Two-dimensional LiBe⁶⁺ at a bond length of 1.5, odd in x: finding a lower bound with a short, complete proof

An electron moves in the xz plane around two fixed nuclei on the z axis: A, of charge 4, at z = −0.75, and B, of charge 3, at z = 0.75. Its distances are a from A and b from B. E is the lowest level that is odd in x. In atomic units, without the constant Coulomb energy between A and B,
  H = −∇²/2 + V, with V = −4/a − 3/b.
A large variational calculation gives E ≈ −5.61325 (computed), and the continuum for this symmetry starts at 0. The task is to prove a lower bound without a basis set.

Use the elliptic coordinates λ = 2(a + b)/3 and μ = 2(a − b)/3, and let p = λ² − μ², so that λ ≥ 1, −1 ≤ μ ≤ 1 and V = 4μ/(3p) − 28λ/(3p). The lowest state is unique and has no nodes beyond those that its symmetry forces, so it is χ times a function of λ and μ, where χ = x. As ∇²χ = 0, ∇²(χf) = χΔf, where Δf = ∇²f + 2∇χ·∇f/χ. Then
  |∇λ|² = 16(λ² − 1)/(9p), |∇μ|² = 16(1 − μ²)/(9p), ∇λ·∇μ = 0, Δλ = 16λ/(3p), Δμ = −16μ/(3p).

The local energy of φ = χ exp(−S) is
  W = Hφ/φ = V + ΔS/2 − |∇S|²/2.
For any state ψ of this form, integration by parts gives ⟨ψ|H − W|ψ⟩ = ∫|∇ψ − ψ∇φ/φ|²/2 ≥ 0, so E ≥ inf W (Barta's inequality). Here S must be finite inside the region. It may have cusps, but no kink across a line, which would add a delta function to W. To be checked by hand, the proof must be short, so allow at most 15 terms in the numerator of W minus a constant, as one fraction in λ and μ. Limits are for ε → 0⁺. Proved bounds are rounded outwards.

A beam search adds simple terms to S one at a time, within that limit, with constants sized from the variational calculation. At each step it keeps up to three forms of S, judged by their gap to the computed E and the length of the numerator, and in all it tries about 70. The steps below retrace the start of the winning form, and show in hindsight that all but the last fall short of the final bound. Each new term is compared with others that are picked afterwards, from those that do clearly worse, or from the best few of those that are too long for the search.

Start with S = αλ + βμ, for which
  W = −8α²(λ² − 1)/(9p) − 8β²(1 − μ²)/(9p) + 4(2α − 7)λ/(3p) + 4(1 − 2β)μ/(3p).
A search over simple configurations finds a few that bound inf W from above.
  At λ = 1 + ε, μ = 1 (at B), εW tends to C₁ = 4α/3 − 4β/3 − 4, which must not be negative.
  At λ = 1.5, μ = −1 (on the axis, 0.38 from A), W is W₁ = −8α²/9 + 16α/5 + 32β/15 − 184/15.
So inf W ≤ W₁ + 8C₁/5 = −8α²/9 + 16α/3 − 56/3 = −32/3 − 8(α − 3)²/9. Whatever the coefficients, that is at most −10.6.

Some candidates for a term γf, with all the coefficients optimized (computed):
  f | terms in the numerator | best γ | inf W
  μ² | 7 | −0.69 | −5.9
  ln(2 + μ) | 11 | 4.8 | −6.5
  1/(2 + μ) | 17 | −3.8 | −6.8
  μ²/λ | 13 | −1.0 | −6.4
  μ⁴ | 10 | −0.45 | −6.6
Another candidate within the limit, ln(3 − μ), does better at this step. But the winning form has f = μ², for which Δf = 32(1 − 4μ²)/(9p), so that S = αλ + βμ + γμ² and
  W = 16γ(1 − μ²)/(9p) − 8α²(λ² − 1)/(9p) + 4(2α − 7)λ/(3p) + 4(1 − 2β)μ/(3p) − 16γμ²/(3p) − 8(1 − μ²)(β + 2γμ)²/(9p).
A search over simple configurations finds a few that bound inf W from above.
  At λ = 1.25, μ = −2/3 (0.44 from A), W is W₁ = −72α²/161 − 640β²/1449 + 5120βγ/4347 − 10240γ²/13041 + 480α/161 + 256β/161 − 256γ/207 − 1808/161.
  At λ = 2, μ = 1 (on the axis, 0.75 from B), W is W₂ = −8α²/9 + 16α/9 − 8β/9 − 16γ/9 − 52/9.
So inf W ≤ 161W₁/209 + 48W₂/209 = −344α²/627 − 640β²/1881 + 5120βγ/5643 − 10240γ²/16929 + 1696α/627 + 640β/627 − 2560γ/1881 − 6256/627, which is concave. Whatever the coefficients, that is at most −5.87.

Some candidates for a term δf, with all the coefficients optimized (computed):
  f | terms in the numerator | best δ | inf W
  μ³ | 9 | −0.19 | −5.71
  μ⁴ | 10 | 0.13 | −5.85
  λμ² | 13 | no gain (meaning under about 1% of what is left to gain)
  1/λ | 11 | 0.11 | −5.89
  λμ | 11 | no gain
  λ/(2 + λ) | 27 | −1.1 | −5.87
The winning form has f = μ³, for which Δf = 16(2μ − 5μ³)/(3p), so that S = αλ + βμ + γμ² + δμ³ and
  W = 16γ(1 − μ²)/(9p) − 8α²(λ² − 1)/(9p) + 4(2α − 7)λ/(3p) + 4(1 − 2β)μ/(3p) + 16δμ(1 − μ²)/(3p) − 16γμ²/(3p) − 8δμ³/p − 8(1 − μ²)(β + 2γμ + 3δμ²)²/(9p).
A search over simple configurations finds a few that bound inf W from above.
  At λ = 1.25, μ = −0.75 (0.38 from A), W is W₁ = −α²/2 − 7β²/18 + 7βγ/6 − 21βδ/16 − 7γ²/8 + 63γδ/32 − 567δ²/512 + 10α/3 + 2β − 20γ/9 + 13δ/8 − 38/3.
  At λ = 1.5, μ = −0.5 (0.75 from A), W is W₂ = −5α²/9 − β²/3 + 2βγ/3 − βδ/2 − γ²/3 + γδ/2 − 3δ²/16 + 2α + 2β/3 − δ/2 − 22/3.
  At λ = 1.25, μ = 0.5 (0.56 from B), W is W₃ = −8α²/21 − 32β²/63 − 64βγ/63 − 16βδ/21 − 32γ²/63 − 16γδ/21 − 2δ²/7 + 160α/63 − 64β/63 + 16δ/21 − 176/21.
  At λ = 1.5, μ = −1 (on the axis, 0.38 from A), W is W₄ = −8α²/9 + 16α/5 + 32β/15 − 64γ/15 + 32δ/5 − 184/15.
So inf W ≤ W₁/5 + 8W₂/15 + W₃/6 + W₄/10 = −1037α²/1890 − 643β²/1890 + 793βγ/1890 − 3307βδ/5040 − 3307γ²/7560 + 5377γδ/10080 − 19843δ²/53760 + 11702α/4725 + 3778β/4725 − 196γ/225 + 10399δ/12600 − 14282/1575, which is concave. Whatever the coefficients, that is at most −5.683.

Some candidates for a term ηf, with all the coefficients optimized (computed):
  f | terms in the numerator | best η | inf W
  ln(λ) | 11 | −0.21 | −5.653
  1/λ² | 13 | 0.047 | −5.672
  λμ | 14 | no gain
  ln(5 + λ² − μ²) | 34 | 0.49 | −5.687
The winning form has f = ln(λ), for which Δf = 16(1/λ² + 2)/(9p), so that S = αλ + βμ + γμ² + δμ³ + η ln(λ).
The winning form has one more term, μ⁵, which raises inf W to about −5.640 (computed). But no short proof is found beyond this step, so stop here.
This step's optimum has α ≈ 2.41, β ≈ 0.896, γ ≈ −0.738, δ ≈ −0.190 and η ≈ −0.208. To leave room to round the coefficients, aim for E ≥ −5.66. The best bound proved along the way is E ≥ −5.643, with S = 481λ/200 + 177μ/200 − 63μ²/80 − μ³/4 − 21 ln(λ)/100 + μ⁵/50, but its proof is not short enough to check by hand.

Round the coefficients to fractions one at a time, optimizing the rest again. Repeat with larger denominators, and keep the shortest proof found. With S = 2.41λ + 0.8925μ − 0.74μ² − 0.19μ³ − 0.21 ln(λ),
  p(V + 5.66) = 283λ²/50 − 28λ/3 + 4μ/3 − 283μ²/50
  pΔS/2 = −14/(75λ²) − 28/75 + 482λ/75 − 296/225 − 509μ/150 + 1184μ²/225 + 38μ³/15
  p|∇S|²/2 = 8(2.41 − 0.21/λ)²(λ² − 1)/9 + 8(1 − μ²)(357/400 − 37μ/25 − 57μ²/100)²/9
The variables separate, as p(W + 5.66) = F + G with
  F = −553/(3750λ²) − 1687/(1875λ) + 5344/1125 − 3763λ/1875 + 2797λ²/5625
  G = −296/225 − 103μ/50 − 179μ²/450 + 38μ³/15 − 8(1 − μ²)(357/400 − 37μ/25 − 57μ²/100)²/9
Numerically, F is lowest near λ = 1.58, at 2.1921, and G near μ = −1.00, at −2.1867. As p > 0, it is enough to prove F ≥ 2.19 and G ≥ −2.19.
Clearing the denominators of F,
  N = 22500λ²(F − 2.19) = −3318 − 20244λ + 57605λ² − 45156λ³ + 11188λ⁴
Put λ = 1 + w, with w ≥ 0. Then
  N = 75 + 4250w − 10735w² − 404w³ + 11188w⁴
Rounding each coefficient down gives N ≥ Q, where
  Q = 75 + 4250w − 10800w² − 404w³ + 11100w⁴
    Its terms come closest to cancelling near w = 0.59, so try simple squares, including some that are small there, and choose among them by linear programming:
    = 5(3 − 5w)²(5 + 300w + 264w²)/3 + 95w²/3 + 296w³ + 100w⁴
Clearing the denominators of G,
  M = 180000(2.19 + G) = 29951 + 51888μ − 131823μ² − 236640μ³ + 135688μ⁴ + 269952μ⁵ + 51984μ⁶
Put μ = 2v − 1, with 0 ≤ v ≤ 1. Then
  M = 600 + 201436v − 2110140v² + 7043584v³ − 6948992v⁴ − 1342464v⁵ + 3326976v⁶
    Its terms come closest to cancelling near v = 0.82, so try simple squares, including some that are small there, and choose among them by linear programming:
    = 3(1 + 344v)(20 − 109v + 102v²)²/2 + 450v²(16 − 88v + 85v²)² + 6500v³(4 − 5v)² + v(1 − v)²(1400 + 3100v + 9011v² + 75300v³) + 176v + 357v²/2 + 51v³ + 161v⁵ + 426v⁶
In the final forms, every term is a product of squares and of factors that are nonnegative in the allowed ranges, so W ≥ −5.66 everywhere, and E ≥ −5.66.